Beyond T2 with three-electron density matrices: the prop-2-eniminium ion (H₂CCHCHNH₂⁺), (6e, 6o)

The model geometry is planar Cs, with these bond lengths in Å: C1–C2 1.34; C2–C3 1.42; C3–N 1.29; C1–H1 1.08; C1–H2 1.08; C2–H3 1.08; C3–H4 1.09; N–H5 1.02; N–H6 1.02. Angles: C3–C2–C1 122°, N–C3–C2 124°, H3–C2–C1 121°, H1–C1–C2 121°, H2–C1–C2 122°, H4–C3–C2 118°, H5–N–C3 121°, H6–N–C3 122°. Dihedrals: N–C3–C2–C1 180°, C3–C2–C1–H1 180°, H5–N–C3–C2 0°. H is the Coulomb Hamiltonian of 6 electrons in the 6 natural orbitals of a ¹A′ CASSCF/cc-pVDZ solution, with 12 inner orbitals (11 a′, 1 a″) kept full. This finite model is defined by its integrals in double precision, and its lower bounds say nothing about the continuum.

Orbitals (Cs labels; main atomic weights):
1 (a′): σ(C1–H1, C1–H2); C1 2s 31%, C1 2p 25%, H1 1s 22%
2 (a′): σ(C1–H1, C1–H2); C1 2p 57%, H2 1s 22%
3 (a″): π(C1–C2); C2 2p 52%, C1 2p 39%
4 (a″): π*(C1–C2); C1 2p 60%, C2 2p 31%
5 (a′): σ*(C1–H1, C1–H2); H2 1s 29%, C1 2s 28%, H1 1s 26%
6 (a′): σ*(C1–H1, C1–H2); C1 2p 37%, H1 1s 29%

The determinant Φ with occupations |222000⟩ lies at −171.3118 hartree. E is H's lowest singlet eigenvalue, in millihartree (mEh) from there, and −E will be called the correlation energy. How much of the gap that the two-electron conditions leave do the four three-electron conditions close, and which of them matter?

Energy bounds are rounded outwards (lower ones down, upper ones up). The gaps and percentages that follow come from the printed numbers.

⟨H⟩ is linear in the one- and two-electron density matrices (the moments), so its minimum under conditions that every state obeys is a lower bound, here certified in interval arithmetic. The minimizing moments are called the optimum. With annihilators a, occupations n = a†a and their total N, ⟨B†B⟩ ≥ 0 for any linear combination B of monomials aa (D), a†a† (Q) or a†a (G). For aaa (T1) or a†aa (T2), the three-electron terms cancel in ⟨B†B + BB†⟩ ≥ 0. The moments are spin-invariant, and obey the sum rules ⟨X(N − 6)⟩ = ⟨XS_z⟩ = 0 for X = 1 or a†a.

Full CI (95 ¹A′ functions) gives a state Ψ with the leading weights |222000⟩ 0.944, |220200⟩ 0.035, |112011⟩ 0.0066, |202002⟩ 0.0035, |022020⟩ 0.0031, |121110⟩ 0.0025. Ψ proves E ≤ −64.6860 and is numerically exact, so a lower bound's gap to that is its own slack. With two-electron moments alone:
conditions | E ≥ | gap | gap over −E | seconds
DQG | −69.70 | 5.014 | 7.8% | 0.07
DQG+T1 | −65.503 | 0.817 | 1.3% | 0.1
DQG+T1+T2 | −64.7749 | 0.0889 | 0.14% | 0.6

T1 and T2 each ask only that a sum of two squares be positive. With three-electron moments as further unknowns, each square can be held positive alone: ⟨B†B⟩ ≥ 0 for B of type aaa (D3) and a†a†a† (Q3), which add up to T1, and a†aa (E3) and a†a†a (F3), which add up to T2. The sum rules, now also with X = a†a†aa, tie the 20 electron triples to the 15 pairs. The unknowns grow from 204 to 1,579, and the new conditions are matrices of these sizes, by spatial symmetry.
operators | a′ | a″
D3, Q3, spin 1/2 | 36 | 34
D3, Q3, spin 3/2 | 8 | 12
E3, F3, spin 1/2 | 112 | 104
E3, F3, spin 3/2 | 44 | 46

Each line below adds some of them to DQG+T1+T2. An eigenvalue is the least value of a condition's mean square over B with coefficients of norm 1, and the last column has those below −10⁻⁵ of the conditions left out, at the optimum found. That optimum is uncertified. Its three-electron moments do not enter ⟨H⟩ and need not be unique, so one violated inequality can sometimes be mended at no cost, even where the whole condition cannot.
added | E ≥ | gap over −E | share of the DQG+T1+T2 gap closed | seconds | eigenvalues
D3 and Q3 | −64.7747 | 0.14% | 0.2% | 3.9 | E3 −0.00052, F3 −0.00056
E3 | −64.6943 | 0.013% | 91% | 5.1 | Q3 −0.00009, F3 −0.00012
F3 | −64.6955 | 0.015% | 89% | 5.1 | D3 −0.00007, E3 −0.00010
E3 and F3 | −64.6870 | 0.0015% | 99% | 6.1 | –
all four | −64.6869 | 0.0014% | 99% | 6.6 | –

With D3 and Q3, the optimum violates F3, for example on orbitals 1, 2 [σ(C1–H1, C1–H2)], 3 [π(C1–C2)] and 5, 6 [σ*(C1–H1, C1–H2)]. Take B₁ = a†₃↑a†₆↑a₂↓, B₂ = a†₃↑a†₅↑a₁↓, B₃ = a†₁↑a†₃↑a₅↓ and B₄ = a†₂↑a†₃↑a₆↓.
rounded mean of | Ψ | optimum
B₁†B₁ = n₂↓(1−n₃↑)(1−n₆↑) = n₂↓ − n₂↓n₃↑ − n₂↓n₆↑ + n₂↓n₃↑n₆↑ | 0.03611 | 0.03640
B₂†B₂ = n₁↓(1−n₃↑)(1−n₅↑) | 0.03565 | 0.03583
B₃†B₃ = (1−n₁↑)(1−n₃↑)n₅↓ | 0.00021 | 0.00014
B₄†B₄ = (1−n₂↑)(1−n₃↑)n₆↓ | 0.00021 | 0.00010
B₁†B₂ = −(1−n₃↑)a†₂↓a†₅↑a₆↑a₁↓ | −0.00039 | −0.00030
B₁†B₃ = −(1−n₃↑)a†₁↑a†₂↓a₆↑a₅↓ | 0.00122 | 0.00086
B₁†B₄ = (1−n₃↑)a†₂↑a†₂↓a₆↓a₆↑ | −0.00239 | −0.00198
B₂†B₃ = (1−n₃↑)a†₁↑a†₁↓a₅↓a₅↑ | −0.00239 | −0.00219
B₂†B₄ = −(1−n₃↑)a†₁↓a†₂↑a₆↓a₅↑ | 0.00122 | 0.00087
B₃†B₄ = −(1−n₃↑)a†₂↑a†₅↓a₆↓a₁↑ | −0.00016 | −0.00001
For B = B₁ − B₂ − 9B₃ + 10B₄, the last column gives ⟨B†B⟩ = 0.03640 + 0.03583 + 81×0.00014 + 100×0.00010 + 2×0.00030 − 18×0.00086 − 20×0.00198 − 18×0.00219 − 20×0.00087 + 180×0.00001 = −0.01593, against 0.00217 in Ψ. T2 lets this pass, because the optimum's ⟨BB†⟩ is about 169, which makes up for it. Imposing this 4×4 block alone gains next to nothing.

With E3, the optimum violates F3, for example on orbitals 1, 2 [σ(C1–H1, C1–H2)], 4 [π*(C1–C2)] and 5, 6 [σ*(C1–H1, C1–H2)]. Take B₁ = a†₅↓a†₆↑a₄↓, B₂ = a†₅↑a†₆↓a₄↓, B₃ = a†₁↑a†₂↓a₄↓ and B₄ = a†₁↓a†₂↑a₄↓.
rounded mean of | Ψ | optimum
B₁†B₁ = n₄↓(1−n₅↓)(1−n₆↑) = n₄↓ − n₄↓n₅↓ − n₄↓n₆↑ + n₄↓n₅↓n₆↑ | 0.036778 | 0.036781
B₂†B₂ = n₄↓(1−n₅↑)(1−n₆↓) | 0.036172 | 0.036174
B₃†B₃ = (1−n₁↑)(1−n₂↓)n₄↓ | 0.000160 | 0.000144
B₄†B₄ = (1−n₁↓)(1−n₂↑)n₄↓ | 0.000160 | 0.000141
B₁†B₂ = n₄↓a†₅↑a†₆↓a₆↑a₅↓ | −0.000123 | −0.000117
B₁†B₃ = n₄↓a†₁↑a†₂↓a₆↑a₅↓ | −0.001222 | −0.001197
B₁†B₄ = n₄↓a†₁↓a†₂↑a₆↑a₅↓ | 0.001908 | 0.001923
B₂†B₃ = n₄↓a†₁↑a†₂↓a₆↓a₅↑ | 0.001895 | 0.001911
B₂†B₄ = n₄↓a†₁↓a†₂↑a₆↓a₅↑ | −0.001215 | −0.001191
B₃†B₄ = n₄↓a†₁↓a†₂↑a₂↓a₁↑ | −0.000123 | −0.000087
For B = B₁ − B₂ + 10B₃ − 10B₄, the last column gives ⟨B†B⟩ = 0.036781 + 0.036174 + 100×0.000144 + 100×0.000141 + 2×0.000117 − 20×0.001197 − 20×0.001923 − 20×0.001911 − 20×0.001191 + 200×0.000087 = −0.005351, against 0.004996 in Ψ. T2 lets this pass, because the optimum's ⟨BB†⟩ is about 187, which makes up for it. Imposing this 4×4 block alone gains next to nothing.

With F3, the optimum violates E3, for example on orbitals 1, 2 [σ(C1–H1, C1–H2)], 4 [π*(C1–C2)] and 5, 6 [σ*(C1–H1, C1–H2)]. Take B₁ = a†₄↓a₂↓a₁↑, B₂ = a†₄↓a₂↑a₁↓, B₃ = a†₄↓a₆↑a₅↓ and B₄ = a†₄↓a₆↓a₅↑.
rounded mean of | Ψ | optimum
B₁†B₁ = n₁↑n₂↓(1−n₄↓) = n₁↑n₂↓ − n₁↑n₂↓n₄↓ | 0.948473 | 0.948456
B₂†B₂ = n₁↓n₂↑(1−n₄↓) | 0.948452 | 0.948434
B₃†B₃ = (1−n₄↓)n₅↓n₆↑ | 0.003237 | 0.003206
B₄†B₄ = (1−n₄↓)n₅↑n₆↓ | 0.003235 | 0.003199
B₁†B₂ = (1−n₄↓)a†₁↑a†₂↓a₂↑a₁↓ | −0.002963 | −0.002967
B₁†B₃ = (1−n₄↓)a†₁↑a†₂↓a₆↑a₅↓ | −0.031494 | −0.031499
B₁†B₄ = (1−n₄↓)a†₁↑a†₂↓a₆↓a₅↑ | 0.044976 | 0.044966
B₂†B₃ = (1−n₄↓)a†₁↓a†₂↑a₆↑a₅↓ | 0.044963 | 0.044959
B₂†B₄ = (1−n₄↓)a†₁↓a†₂↑a₆↓a₅↑ | −0.031501 | −0.031509
B₃†B₄ = (1−n₄↓)a†₅↓a†₆↑a₆↓a₅↑ | −0.002968 | −0.002935
For B = B₁ − B₂ + 12B₃ − 13B₄, the last column gives ⟨B†B⟩ = 0.948456 + 0.948434 + 144×0.003206 + 169×0.003199 + 2×0.002967 − 24×0.031499 − 26×0.044966 − 24×0.044959 − 26×0.031509 + 312×0.002935 = −0.002503, against 0.018340 in Ψ. T2 lets this pass, because the optimum's ⟨BB†⟩ is about 11, which makes up for it. Imposing this 4×4 block alone gains next to nothing.

The optima can be compared with Ψ. In this selection, n with no arrow counts both spins, and S is an orbital's spin.
rounded mean of | Ψ | all four | DQG+T1+T2 | DQG
n₁ | 1.981 | 1.981 | 1.981 | 1.978
n₂ | 1.980 | 1.980 | 1.980 | 1.980
n₃ | 1.925 | 1.925 | 1.925 | 1.920
n₄ | 0.076 | 0.076 | 0.076 | 0.081
n₅ | 0.020 | 0.020 | 0.020 | 0.022
n₆ | 0.017 | 0.017 | 0.017 | 0.020
a†₄↑a†₄↓a₃↓a₃↑ | −0.184 | −0.184 | −0.184 | −0.189
a†₆↑a†₆↓a₂↓a₂↑ | −0.060 | −0.060 | −0.061 | −0.071
a†₅↑a†₅↓a₁↓a₁↑ | −0.057 | −0.057 | −0.057 | −0.063
S₅·S₆ | −0.005 | −0.005 | −0.005 | −0.004

So −64.6869 ≤ E ≤ −64.6860. The three-electron conditions divide the gap by about 0.0889/0.0009 = 99, for 11 times the run time.